A one-dimensional cluster ABC with contact forces

The real line holds one particle A of mass 3, one particle B of mass 5 and one particle C of mass 1. H = Σpᵢ²/2mᵢ + Σgᵢⱼδ(xᵢ − xⱼ) over three pairs (ħ = 1), where g(AB) = −2, g(AC) = 1 and g(BC) = −3. Is ABC stable, and where is the bottom E of its spectrum?

Decimal bounds, including those on the margin of stability, are rounded outwards (lower ones down, upper ones up). Percentages come from the printed bounds.

A pair of reduced mass μ has the cusp exp(−κ|x|), with κ = −μg: κ(AB) = 2 × 15/8 = 15/4, κ(AC) = −1 × 3/4 = −3/4 and κ(BC) = 3 × 5/6 = 5/2. So AB is bound at −½ × 15/4 × 2 = −15/4 and BC is bound at −½ × 5/2 × 3 = −15/4.

Hall–Post: the internal kinetic energy is the sum of the pairs' relative ones with weights (mᵢ + mⱼ)/9, and each weight divides that pair's energy. Dropping the AC repulsion leaves E ≥ −(15/4)/(8/9) − (15/4)/(2/3) = −315/32 ≥ −9.8438.

Barta: E is at least the least Hψ/ψ of any positive ψ. The product ψ of the three cusps cancels every δ, and decays in each gap at the rate a = Σκ of the pairs spanning it. With vᵢ = −∂ᵢ ln ψ/mᵢ, the three orderings up to reflection have
ordering | a | v | Hψ/ψ = −Σ½mv² | probability
ABC | 3, 7/4 | −1, 1/4, 7/4 | −3/2 − 5/32 − 49/32 = −51/16 | 25/44
ACB | 3, 25/4 | −1, −13/4, 5/4 | −3/2 − 169/32 − 125/32 = −171/16 | 7/44
BAC | 25/4, 7/4 | −5/4, 3/2, 7/4 | −125/32 − 27/8 − 49/32 = −141/16 | 3/11
The least value, in ACB, proves E ≥ −171/16 = −10.6875. The probabilities go as 1/Πa, and averaging gives E ≤ −1041/176 ≤ −5.9147.

The v need not be a gradient. Squaring ∂ᵢ + mᵢvᵢ proves E ≥ −max Σ½mv² whenever the separation speeds of two neighbours, before and after their exchange, add up to at least −2g: 4 for AB, −2 for AC and 6 for BC. The optimum rounds to this, with v reversed and negated in mirror images.
ordering | v | Σ½mv²
ABC | −1.35, 0.28, 2.64 | 6.41455
ACB | −0.62, −2.73, 0.91 | 6.3733
BAC | −1.07, 1.3, 1.41 | 6.3913
In ABC, for instance, AB has 1.63 + 2.37 = 4 with BAC and BC has 2.36 + 3.64 = 6 with ACB. Hence E ≥ −6.41455.

For an upper bound, let the rate in a gap depend freely on the two groups that it separates: a = 3.3 for A–BC, 5.8 for B–AC and 2.1 for C–AB.
ordering | probability | v | Σ½mv² | contacts Σga
ABC | 0.5179 | −1.1, 0.24, 2.1 | 4.164 | −6.6 − 6.3 = −12.9
ACB | 0.1875 | −1.1, −2.5, 1.16 | 8.304 | 3.3 − 17.4 = −14.1
BAC | 0.2946 | −1.16, 37/30, 2.1 | 7.851 | −11.6 + 2.1 = −9.5
The unrounded entries give E ≤ −6.0967, and sums of 3, 8 and 24 such functions give −6.1350, −6.1843 and −6.1917 (0.74 s).

Against E ≤ −6.1917, relative gaps are 59% for Hall–Post, 73% for Barta and 3.3% for the unrounded v, whose bound is −6.3968 (8 ms). Dropping the AC repulsion lowers that to −7.621. Uncertified, the optimum's multipliers (and the trial state) give probability 0.429 (0.486) to ABC, 0.325 (0.314) to BAC and 0.246 (0.200) to ACB, while ⟨δ⟩ is 3.46 (3.47) for AB, 0.92 (1.17) for AC and 2.26 (2.20) for BC.

Thresholds are −15/4 for A + BC, −15/4 for C + AB and 0 for B + AC. So ABC is stable, by at least 2.4417 and at most 2.6468, against A + BC.